Ising model on the spinel cation lattice: how to share the energy among clusters

The infinite spinel cation lattice has sites (1,1,−3), (3,−1,−1) of type A and (0,0,0), (2,2,0), (2,0,2), (0,2,2) of type B, repeated with periods (4,4,0), (4,0,4) and (0,4,4), with metric R² = x² + y² + z². Each site has a spin σ = ±1, and H = Σ J σᵢσⱼ − Σ h σᵢ, counting each pair once, with couplings labelled by symmetry class.

class | R² | example | pairs per site
1 | 8 | (0,0,0) to (2,2,0), B–B | 2
2 | 11 | (−3,1,1) to (0,0,0), A–B | 4
3 | 12 | (−1,3,−1) to (−3,1,1), A–A | 2/3
4 | 24 | (0,0,0) to (4,−2,2), B–B | 4

Bound the ground-state energy per site, E₀, for (J₁, J₂, J₃, J₄, h) = (5, 3, 1, −1, 8), (8, 6, 2, 1, 11) and (12, 4, 3, −6, 7).

With spatial averages M = ⟨σ⟩ and C = ⟨σᵢσⱼ⟩, the energy per site is E = 2J₁C₁ + 4J₂C₂ + (2/3)J₃C₃ + 4J₄C₄ − (1/3)hM_A − (2/3)hM_B. If a cluster's energy ε averages to E over its symmetry images, then E₀ ≥ min ε. Equal shares divide each coefficient by the number of such terms in the cluster. Optimized shares, from a linear program, move weight between terms that are congruent under the lattice's symmetries. Consistent marginals also allow differences of congruent products that are not in H, which average to zero too. Every bound is checked exactly on all states. The clusters need not be nested, and a site's letter also stands for its value.

sites | cluster | terms in M_A, M_B, C₁, C₂, C₃, C₄ | states up to symmetry
8 | a (−2,0,−2), b (−4,2,−2), c (−1,3,−1), d (0,0,0), e (−4,4,0), f (−3,1,1), g (0,2,2), k (−2,4,2) | 2, 6, 6, 12, 1, 6 | 42
10 | a (1,1,−3), b (0,−2,−2), c (4,2,−2), d (3,−1,−1), e (0,0,0), f (2,2,0), g (1,−3,1), k (5,1,1), l (4,−2,2), m (2,0,2) | 4, 6, 6, 18, 3, 6 | 240
13 | a (1,1,−3), b (0,−2,−2), c (−2,0,−2), d (3,−1,−1), e (−1,3,−1), f (−2,−2,0), g (0,0,0), k (2,2,0), l (1,−3,1), m (−3,1,1), o (2,0,2), p (0,2,2), r (−1,−1,3) | 6, 7, 12, 24, 6, 6 | 860

The 8-site cluster can be checked by hand. The table below lists its states up to symmetry, with their sums of the terms in M_A, M_B, C₁, C₂, C₃, C₄, and their energies.
For (5, 3, 1, −1, 8), equal shares for (M_A, M_B, C₁, C₂, C₃, C₄) are (−4/3, −8/9, 5/3, 1, 2/3, −2/3), which gives ε₁ ≥ −16.
For (8, 6, 2, 1, 11), equal shares are (−11/6, −11/9, 8/3, 2, 4/3, 2/3), which gives ε₂ ≥ −131/9.
For (12, 4, 3, −6, 7), equal shares are (−7/6, −7/9, 4, 4/3, 2, −4), which gives ε₃ ≥ −50.

abcdefgk | sums of its terms | 9ε₁ | 18ε₂ | 18ε₃
++++++++ | 2, 6, 6, 12, 1, 6 | 96 | 618 | 198
+++++++− | 2, 4, 2, 8, 1, 2 | 40 | 278 | 130
++++++−− | 2, 2, 2, 4, 1, −2 | 44 | 130 | 350
+++++−++ | 0, 6, 6, 0, −1, 6 | 0 | 204 | −120
+++++−+− | 0, 4, 2, 0, −1, 2 | −20 | 8 | −92
+++++−−− | 0, 2, 2, 0, −1, −2 | 20 | 4 | 224
++++−+−+ | 2, 2, −2, 4, 1, 2 | −40 | −14 | −226
++++−+−− | 2, 0, 2, 0, 1, −2 | 24 | 30 | 282
++++−−+− | 0, 2, 2, 0, −1, −2 | 20 | 4 | 224
++++−−−+ | 0, 2, −2, 0, −1, 2 | −64 | −140 | −352
++++−−−− | 0, 0, 2, 0, −1, −2 | 36 | 48 | 252
+++−−+++ | 2, 2, −2, 4, 1, −2 | −16 | −62 | 62
+++−−++− | 2, 0, −2, 0, 1, −2 | −36 | −162 | −6
+++−−+−− | 2, −2, 2, −4, 1, −2 | 4 | −70 | 214
+++−−−++ | 0, 2, −2, 0, −1, −2 | −40 | −188 | −64
+++−−−+− | 0, 0, −2, 0, −1, −2 | −24 | −144 | −36
+++−−−−− | 0, −2, 2, 0, −1, −2 | 52 | 92 | 280
++−++−++ | −2, 6, 6, −12, 1, 6 | −72 | −114 | −294
++−++−+− | −2, 4, 2, −8, 1, 2 | −56 | −166 | −170
++−++−−− | −2, 2, 2, −4, 1, −2 | 20 | −26 | 242
++−+−−−+ | −2, 2, −2, −4, 1, 2 | −64 | −170 | −334
++−+−−−− | −2, 0, 2, 0, 1, −2 | 72 | 162 | 366
++−−−++− | 0, 0, −2, 0, −1, −2 | −24 | −144 | −36
++−−−+−− | 0, −2, 2, 0, −1, −2 | 52 | 92 | 280
++−−−−++ | −2, 2, −2, −4, 1, −2 | −40 | −218 | −46
++−−−−+− | −2, 0, −2, 0, 1, −2 | 12 | −30 | 78
++−−−−−− | −2, −2, 2, 4, 1, −2 | 124 | 350 | 490
+−+−+++− | 2, 0, −6, 0, 1, 6 | −144 | −258 | −870
+−+−++−− | 2, −2, −2, −4, 1, 2 | −80 | −214 | −362
+−+−+−+− | 0, 0, −6, 0, −1, 6 | −132 | −240 | −900
+−+−+−−− | 0, −2, −2, 0, −1, 2 | −32 | −52 | −296
+−+−−+−+ | 2, −2, −2, −4, 1, −2 | −56 | −262 | −74
+−+−−+−− | 2, −4, 2, −8, 1, 2 | −40 | −122 | −142
+−+−−−−+ | 0, −2, −2, 0, −1, −2 | −8 | −100 | −8
+−+−−−−− | 0, −4, 2, 0, −1, 2 | 44 | 184 | 20
+−−−+−+− | −2, 0, −6, 0, 1, 6 | −96 | −126 | −786
+−−−+−−− | −2, −2, −2, 4, 1, 2 | 40 | 206 | −86
+−−−−−−+ | −2, −2, −2, 4, 1, −2 | 64 | 158 | 202
+−−−−−−− | −2, −4, 2, 8, 1, 2 | 152 | 586 | 326
−−+−−+−− | 2, −6, 6, −12, 1, 6 | −24 | 18 | −210
−−+−−−−− | 0, −6, 6, 0, −1, 6 | 96 | 468 | 48
−−−−−−−− | −2, −6, 6, 12, 1, 6 | 240 | 1014 | 450

For (5, 3, 1, −1, 8), take σ = −1 on type A and σ = +1 on type B. Its moments (M_A, M_B, C₁, C₂, C₃, C₄) are (−1, 1, 1, −1, 1, 1), so E₀ ≤ −8. The table gives a lowest state of each cluster under equal shares, and its lower bounds. Gaps, in brackets, are relative to the ordering energy (a uniformly random configuration’s energy minus this one’s), 8. Consistent marginals gain nothing over optimized shares on these clusters. An entry “same” repeats the bound to its left.

sites | lowest state | equal | optimized
8 | +−+−+++− | −16 (100%) | same
10 | ++++−−++−+ | −10 (25%) | −80/9 (11%)
13 | −++−−+−+−−++− | −220/21 (31%) | −76/9 (5.6%)

So −76/9 ≤ E₀ ≤ −8. On 10 sites equal shares pick ++++−−++−+, which, averaged over the cluster's symmetries, gives ⟨ef⟩ = −1/3 but ⟨be⟩ = −1, although these are congruent.

For (8, 6, 2, 1, 11), take σ = −1 only where 5x + 3y + z ≡ 0, 3, 4, 12, 20, 21 mod 24 (18-site cell). Its moments are (1/3, 0, −1/3, −2/9, 1/3, 1/9), so E₀ ≤ −11. Gaps, in brackets, are relative to the ordering energy, 11.

sites | lowest state | equal | optimized | marginals
8 | +−+−−+−+ | −131/9 (32%) | same | same
10 | +++−−−−−++ | −89/6 (35%) | −107/9 (8.1%) | same
13 | ++−+++−−−+++− | −871/63 (26%) | −81/7 (5.2%) | −104/9 (5.1%)

So −104/9 ≤ E₀ ≤ −11. On 10 sites equal shares pick +++−−−−−++, which gives ⟨de⟩ = 1/3 but ⟨ae⟩ = −1/3. On 13 sites optimized shares still allow ++−+++−−−+++− (3/7), +−−++−+−++−−+ (1/7) and −++−−−+−−−++− (3/7), which give ⟨abl⟩ = −3/7 but ⟨agl⟩ = 5/7.

For (12, 4, 3, −6, 7), take σ = −1 only at (1,1,−3), (−2,0,−2), (−2,−2,0), (1,5,1), (2,0,2), (0,2,2), (4,0,4), (−2,2,4), (0,−2,6), (0,0,8), with periods (8,0,0), (0,8,0), (4,4,8) (24-site cell). Its moments are (1/2, 0, −1/3, −1/6, 0, 1/3), so E₀ ≤ −119/6. Gaps, in brackets, are relative to the ordering energy, 119/6. Consistent marginals gain nothing over optimized shares on these clusters.

sites | lowest state | equal | optimized
8 | +−+−+−+− | −50 (152%) | same
10 | +++−−−++−+ | −163/6 (37%) | −62/3 (4.2%)
13 | −++−−+−+−−++− | −31 (56%) | −62/3 (4.2%)

So −62/3 ≤ E₀ ≤ −119/6.

The linear programs for the two largest clusters took 0.1 s on 10 sites and 0.4 s on 13 sites.